A particle in a floor plan of nine rectangles

· A · B ·
C D E F G
H I · · ·

The columns are 2, 1, 1, 3 and 2 wide, and the rows, from the top, 1, 3 and 2 high. Bound the lowest eigenvalue λ of the continuum −∇² in the lettered region, with ψ = 0 on its walls. How is the kinetic energy shared between the directions?

Bounds, including the ranges in percent, are rounded outwards (lower ones down, upper ones up). Gaps and those ranges come from the printed bounds.

Enlarging the region lowers λ, so the enclosing 9×6 box gives λ ≥ π²(1/81 + 1/36) ≥ 0.3960. Rounding it into a disc of the same area 37 also lowers it (Faber–Krahn), so λ ≥ 2.4048²π/37 ≥ 0.4910. Along a wall-to-wall chord of length ℓ, the kinetic energy is at least π²/ℓ² per unit probability. Summed over the axis-parallel chords through a point, 1/ℓ² is 1/81 + 1/36 = 13/324 in D; 1/81 + 1/25 = 106/2025 in C; 1/81 + 1/16 = 97/1296 in F; 1/81 + 1/9 = 10/81 in E and G; 1/36 + 1/9 = 5/36 in I; 1/25 + 1/9 = 34/225 in H; and no less in A and B. So λ ≥ 13π²/324 ≥ 0.3960.

The inscribed 9×3 rectangle CDEFG gives λ ≤ 10π²/81 ≤ 1.219. A better trial state mixes the normalized ground states of three rectangles, each extended by zero: u₁ on CDEFG (9×3, level 1.219), u₂ on CDHI (3×5, level 1.492) and u₃ on BF (3×4, level 1.714). Where they overlap, (∫uᵢuⱼ, ∫∇uᵢ·∇uⱼ) is (0.262, 0.136) for u₁u₂; (0.599, 0.443) for u₁u₃. These are rounded to the safe side, and ψ = 10u₁ + 4u₂ + 3u₃ has ∫ψ² ≥ 181.9 and ∫|∇ψ|² ≤ 198.658, so λ ≤ 1.093.

Hersch's method gives each shared edge its own number p, and adds p∫ψ² over that edge to the energy on one side and −p∫ψ² on the other, which changes nothing in total. Each rectangle then separates into intervals with these Robin coefficients at their ends (∞ at walls), and λ is at least the lowest rectangle's level. The table gives each interval's two coefficients and its ground state, with rounded constants and coordinates measured within the rectangle, and adds up the exact levels, each rounded down.

rectangle | x ends: ground state | y ends: ground state | level ≥
A | (∞, ∞): sin(πx) | (−3.01, ∞): sinh(2.99(1−y)) | 9.869 − 8.970 = 0.899
B | (∞, ∞): sin(πx/3) | (−1.07, ∞): sinh(0.461(1−y)) | 1.096 − 0.213 = 0.883
C | (∞, −0.23): sin(0.603x) | (0.47, ∞): sin(0.717(3−y)) | 0.363 + 0.514 = 0.877
D | (0.23, 0.08): cos(0.545x − 0.40) | (1.08, 3.01): sin(0.760(3−y) + 0.25) | 0.297 + 0.578 = 0.875
E | (−0.08, −0.14): cosh(0.474x − 0.17) | (∞, ∞): sin(πy/3) | −0.226 + 1.096 = 0.870
F | (0.14, 0.64): cos(0.431x − 0.31) | (∞, 1.07): sin(0.828y) | 0.185 + 0.685 = 0.870
G | (−0.64, ∞): sinh(0.471(2−x)) | (∞, ∞): sin(πy/3) | −0.223 + 1.096 = 0.873
H | (∞, 0.23): sin(0.909x) | (∞, −0.47): sin(0.211y) | 0.826 + 0.044 = 0.870
I | (−0.23, ∞): sin(1.41(1−x)) | (∞, −1.08): sinh(1.05y) | 1.985 − 1.098 = 0.887

Hence λ ≥ 0.870, set by E, F and H. Subdividing tightens this. Each row below uses the optimal p on its grid for the lower bound, and Rayleigh–Ritz with piecewise biquadratic functions for the upper one. Graded parts grow as 1:3:5:… from both ends.

parts per side | numbers p | functions | lower | upper | gap/upper | time
1 | 9 | 19 | 0.873 | 0.972 | 10% | 7 ms
2 equal | 54 | 109 | 0.890 | 0.959 | 7.2% | 10 ms
4 equal | 252 | 505 | 0.917 | 0.951 | 3.6% | 30 ms
8 equal | 1080 | 2161 | 0.932 | 0.948 | 1.7% | 0.1 s
8 graded | 1080 | 2161 | 0.9389 | 0.9460 | 0.75% | 70 ms
16 graded | 4464 | 8929 | 0.9436 | 0.9457 | 0.22% | 0.3 s

The certificate's 0.870 closes 83% of the gap between Faber–Krahn's 0.4910 and the upper bound 0.9457.

Let T be the ground state's kinetic energy along the x axis. Multiplying that term by t is the same as dividing lengths along the axis by √t, and the new level is at most 0.9457 + (t − 1)T.

t | lower | upper | hence
0.25 | 0.6047 | 0.6060 | T ≤ 0.455
0.64 | 0.8394 | 0.8423 | T ≤ 0.296
0.81 | 0.8939 | 0.8972 | T ≤ 0.273
1.21 | 0.9884 | 0.9920 | T ≥ 0.203
1.44 | 1.0339 | 1.0377 | T ≥ 0.200
4 | 1.4326 | 1.4364 | T ≥ 0.162

With 0.9436 ≤ λ ≤ 0.9457, T is 21% to 29% of λ along x (the best trial state has 24.9%).